The order of the low levels of H₇⁵⁺ (regular heptagon, R = 1.25 bohr)

Two electrons move in the continuum around fixed nuclei: H(1), H(2), H(3), H(4), H(5), H(6) and H(7) go round a regular heptagon of side R, where R = 1.25. In atomic units Ĥ = h₁ + h₂ + 1/r₁₂, with h = −∇²/2 − 1/r_H(1) − 1/r_H(2) − 1/r_H(3) − 1/r_H(4) − 1/r_H(5) − 1/r_H(6) − 1/r_H(7). Energies omit the nuclear repulsion, 7·1/1.25 + 7·1/2.252 + 7·1/2.809 ≈ 11.200. The point group is D7h, with H(1) at (1.44, 0, 0) and the others placed by symmetry. Levels are numbered 1¹A₁′, 2¹A₁′, … in each sector. How much of their order can be proved?

Bounds are rounded outwards (lower ones down, upper ones up). Gaps come from the printed numbers.

The states of h below −1.72 are counted by the eigenvalues above 1 of its Birman–Schwinger kernel. Expanding that in 980 Sturmians, with a bound on the rest, shows that eigenvalue number 15 is at most 0.933, so there are only 14: 3×a₁′ + 2×e₁′ + e₂′ + a₂″ + e₁″ + e₃′. Gaussian orbitals |i⟩ approximate those, and a₂″ + 2×a₁′ + e₁″ + e₁′ + e₃′ more allow for correlation. Bounds on their residuals prove h ≥ Σ eᵢ|i⟩⟨i| − 1.72(1 − P), where P projects on all 23. These are the main ones used below, with their radius about the centre of charge and their e:

orbital | √⟨r²⟩ | e
1a₁′ | 1.38 | −4.139
1e₁′ | 1.63 | −3.539
1e₂′ | 1.91 | −2.701
1a₂″ | 1.83 | −2.632
2a₁′ | 2.1 | −2.352

Without repulsion a configuration has its bare energy, the sum of its e. A state with an electron outside P is only known to lie above −4.139 − 1.72 = −5.859, a ceiling on every bound from these orbitals. Bazley's projection restores part of the repulsion: by Cauchy–Schwarz, 1/r₁₂ is at least the operator that is (Q r₁₂ Q)⁻¹ on a set Q of configurations and 0 elsewhere, so that replacement lowers every level. Here Q holds all 529 products, and the true Ĥ in the same space gives upper bounds (32 s). Each gap is relative to the level's distance below the one-electron ion at −4.139.

level | leading configuration (uncertified) | its bare energy | lower | upper | gap
1¹A₁′ | (1a₁′)² 95% | −4.139 − 4.139 = −8.278 | −7.657 | −7.639 | 0.51%
1³E₁′ | 1a₁′ 1e₁′ 99% | −4.139 − 3.539 = −7.678 | −7.225 | −7.217 | 0.26%
1¹E₁′ | 1a₁′ 1e₁′ 95% | −4.139 − 3.539 = −7.678 | −6.978 | −6.932 | 1.6%
1¹E₂′ | (1e₁′)² 75% | −3.539 − 3.539 = −7.078 | −6.615 | −6.608 | 0.28%
1³A₂′ | (1e₁′)² 99% | −3.539 − 3.539 = −7.078 | −6.589 | −6.576 | 0.53%
2¹A₁′ | (1e₁′)² 91% | −3.539 − 3.539 = −7.078 | −6.450 | −6.391 | 2.6%
1³E₂′ | 1a₁′ 1e₂′ 99% | −4.139 − 2.701 = −6.840 | −6.370 | −6.340 | 1.4%
1³A₂″ | 1a₁′ 1a₂″ 98% | −4.139 − 2.632 = −6.771 | −6.301 | −6.290 | 0.51%
1¹A₂″ | 1a₁′ 1a₂″ 96% | −4.139 − 2.632 = −6.771 | −6.218 | −6.192 | 1.3%
2¹E₂′ | 1a₁′ 1e₂′ 73% | −4.139 − 2.701 = −6.840 | −6.212 | −6.102 | 5.6%
1³A₁′ | 1a₁′ 2a₁′ 97% | −4.139 − 2.352 = −6.491 | −6.038 | −6.024 | 0.74%
3¹A₁′ | 1a₁′ 2a₁′ 91% | −4.139 − 2.352 = −6.491 | −5.944 | −5.907 | 2.1%
1³E₃′ | 1e₁′ 1e₂′ 95% | −3.539 − 2.701 = −6.240 | −5.876 | −5.866 | 0.58%

The same calculation puts every other level at −5.859 or above, so exactly 4·1 + 3·2 + 3·3 + 3·6 = 37 states lie lower, counting each level's spin and spatial degeneracy. The proved order is 1¹A₁′ < 1³E₁′ < 1¹E₁′ < 1¹E₂′ < 1³A₂′ < 2¹A₁′ < 1³E₂′ < 1³A₂″ < {1¹A₂″, 2¹E₂′} < 1³A₁′ < 3¹A₁′ < 1³E₃′, with overlapping enclosures in braces. Repulsion puts 1³A₂″ below 2¹E₂′, although 1a₁′ 1a₂″ starts 0.069 above 1a₁′ 1e₂′.

Separate Temple–Lehmann bounds with correlated Gaussians narrow 1¹A₁′ to [−7.6417695, −7.6417229], 1³E₁′ to [−7.218663, −7.218520], 1¹E₁′ to [−6.940904, −6.940576] and 2¹A₁′ to [−6.4032, −6.4021].

Where one configuration makes up at least half of both a triplet and a singlet of the same symmetry, the best of these enclosures test Hund's rule. The means are those of the pure configuration in each spin:

configuration | levels | ⟨r₁₂⟩ | ⟨1/r₁₂⟩ | singlet − triplet | lower level
1a₁′ 1e₁′ | 1³E₁′, 1¹E₁′ | 2.37, 1.58 | 0.473, 0.823 | [0.277616, 0.278087] | triplet
1a₁′ 1e₂′ | 1³E₂′, 2¹E₂′ | 2.23, 2.13 | 0.511, 0.652 | [0.128, 0.268] | triplet
1a₁′ 1a₂″ | 1³A₂″, 1¹A₂″ | 2.29, 1.99 | 0.500, 0.635 | [0.072, 0.109] | triplet
1a₁′ 2a₁′ | 1³A₁′, 3¹A₁′ | 2.37, 2.25 | 0.492, 0.644 | [0.080, 0.131] | triplet